The spectral gap from a supersymmetric partner

(a) On the line let W = x³/2 + 2x|x| − x/2 and H₋ = −d²/dx² + W² − W′. Bound the gap Δ above its ground state.
(b) As in (a), with W = x³/2 + 2x|x| − x.

Bounds are rounded outwards (lower ones down, upper ones up). Percentages come from the rounded numbers as printed.

(a) With Q = d/dx + W, H₋ = Q†Q annihilates the normalizable exp(−∫W). QQ† has the same spectrum without that zero, so Δ is the lowest level of H = QQ† = −d²/dx² + V, with V = W² + W′. V and its ground state are even, so only x > 0 is written. For x > 0, V = x⁶/4 + 2x⁵ + 7x⁴/2 − 2x³ + 7x²/4 + 4x − 1/2.

The Bakry–Émery bound Δ ≥ inf 2W′ says nothing, as 2W′ = 3x² + 8x − 1 gets down to about −1.0.

For real w(x), integrating ‖ψ′ + wψ‖² by parts gives H = A†A + U, with A = d/dx + w and U = V + w′ − w² (w(0) = 0 leaves no boundary term). As A†A ≥ 0, Δ ≥ inf U, and a number lies under U if the difference can be written with no negative term.

With w = ax, U = x⁶/4 + 2x⁵ + 7x⁴/2 − 2x³ + (7/4 − a²)x² + 4x + a − 1/2, and inf U is largest near a = 2.91. For w = 23x/8,
  w′ = 23/8 and w² = 529x²/64
  U = x⁶/4 + 2x⁵ + 7x⁴/2 − 2x³ − 417x²/64 + 4x + 19/8
  U − 71/30 = x(x − 3/4)²(x³/4 + 19x²/8 + 443x/64 + 451/64) + 165x²/1024 + 37x/1024 + 1/120 ≥ 0
so Δ ≥ 71/30 > 2.366.

With w = kx³ + bx² + ax, U = (1/4 − k²)x⁶ + (2 − 2bk)x⁵ + (−2ak − b² + 7/2)x⁴ − (2ab + 2)x³ + (−a² + 3k + 7/4)x² + (2b + 4)x + a − 1/2, and inf U is largest near a = 3.09, b = −0.879 and k = 0.500. For w = x³/2 − 11x²/12 + 37x/12,
  w′ = 3x²/2 − 11x/6 + 37/12 and w² = x⁶/4 − 11x⁵/12 + 565x⁴/144 − 407x³/72 + 1369x²/144
  U = 35x⁵/12 − 61x⁴/144 + 263x³/72 − 901x²/144 + 13x/6 + 31/12
  U − 77/30 = (x − 3/5)²(35x³/12 + 1325x²/432 + 500x/81 + 5/108) + x⁴/108 + 179x³/1620 ≥ 0
so Δ ≥ 77/30 > 2.566.

No orthogonality is needed for an upper bound on the partner. The state ψ = e^(−a²x²/2) has ⟨xⁿ⁺²⟩/⟨xⁿ⟩ = (n + 1)/(2a²) and ⟨x⟩ = 1/(√π·a), and kinetic energy a²/2. So ⟨H⟩ = a²/2 + 15/(32a⁶) + 4/(√π·a⁵) + 21/(8a⁴) − 2/(√π·a³) + 7/(8a²) + 4/(√π·a) − 1/2, which has a minimum near a = 1.76, and a = 7/4 gives Δ ≤ 49/32 + 1920/117649 + 4096/(16807√π) + 96/343 − 128/(343√π) + 2/7 + 16/(7√π) − 1/2 < 2.830.

So 2.566 ≤ Δ ≤ 2.830, a gap of 9.4% of Δ itself. Numerically (uncertified) Δ ≈ 2.8198. On the same scale the lower bounds 2.366 and 2.566 miss it by 16% and 9.0%, and the upper by 0.36%.

(b) For x > 0, V = x⁶/4 + 2x⁵ + 3x⁴ − 4x³ + 5x²/2 + 4x − 1.

The Bakry–Émery bound Δ ≥ inf 2W′ says nothing, as 2W′ = 3x² + 8x − 2 gets down to about −2.0.

With w = ax, U = x⁶/4 + 2x⁵ + 3x⁴ − 4x³ + (5/2 − a²)x² + 4x + a − 1, and inf U is largest near a = 2.71. For w = 8x/3,
  w′ = 8/3 and w² = 64x²/9
  U = x⁶/4 + 2x⁵ + 3x⁴ − 4x³ − 83x²/18 + 4x + 5/3
  U − 83/50 = x(x − 5/6)²(x³/4 + 29x²/12 + 329x/48 + 1241/216) + 1061x²/5184 + 79x/7776 + 1/150 ≥ 0
so Δ ≥ 83/50 = 1.66.

With w = kx³ + bx² + ax, U = (1/4 − k²)x⁶ + (2 − 2bk)x⁵ + (−2ak − b² + 3)x⁴ − (2ab + 4)x³ + (−a² + 3k + 5/2)x² + (2b + 4)x + a − 1, and inf U is largest near a = 2.96, b = −1.07 and k = 0.500. For w = x³/2 − x² + 47x/16,
  w′ = 3x²/2 − 2x + 47/16 and w² = x⁶/4 − x⁵ + 63x⁴/16 − 47x³/8 + 2209x²/256
  U = 3x⁵ − 15x⁴/16 + 15x³/8 − 1185x²/256 + 2x + 31/16
  U − 31/16 = 3x⁵ − 15x⁴/16 + 15x³/8 − 1185x²/256 + 2x = x(x − 2/3)²(3x² + 49x/16 + 9/2) + x³/8 + 23x²/2304 ≥ 0
so Δ ≥ 31/16 > 1.937.

The state ψ = e^(−a²x²/2) has ⟨xⁿ⁺²⟩/⟨xⁿ⟩ = (n + 1)/(2a²) and ⟨x⟩ = 1/(√π·a), and kinetic energy a²/2. So ⟨H⟩ = a²/2 + 15/(32a⁶) + 4/(√π·a⁵) + 9/(4a⁴) − 4/(√π·a³) + 5/(4a²) + 4/(√π·a) − 1, which has a minimum near a = 1.69, and a = 5/3 gives Δ ≤ 25/18 + 2187/100000 + 972/(3125√π) + 729/2500 − 108/(125√π) + 9/20 + 12/(5√π) − 1 < 2.195.

So 1.937 ≤ Δ ≤ 2.195, a gap of 12% of Δ itself. Numerically (uncertified) Δ ≈ 2.1839. On the same scale the lower bounds 1.660 and 1.937 miss it by 24% and 11%, and the upper by 0.51%.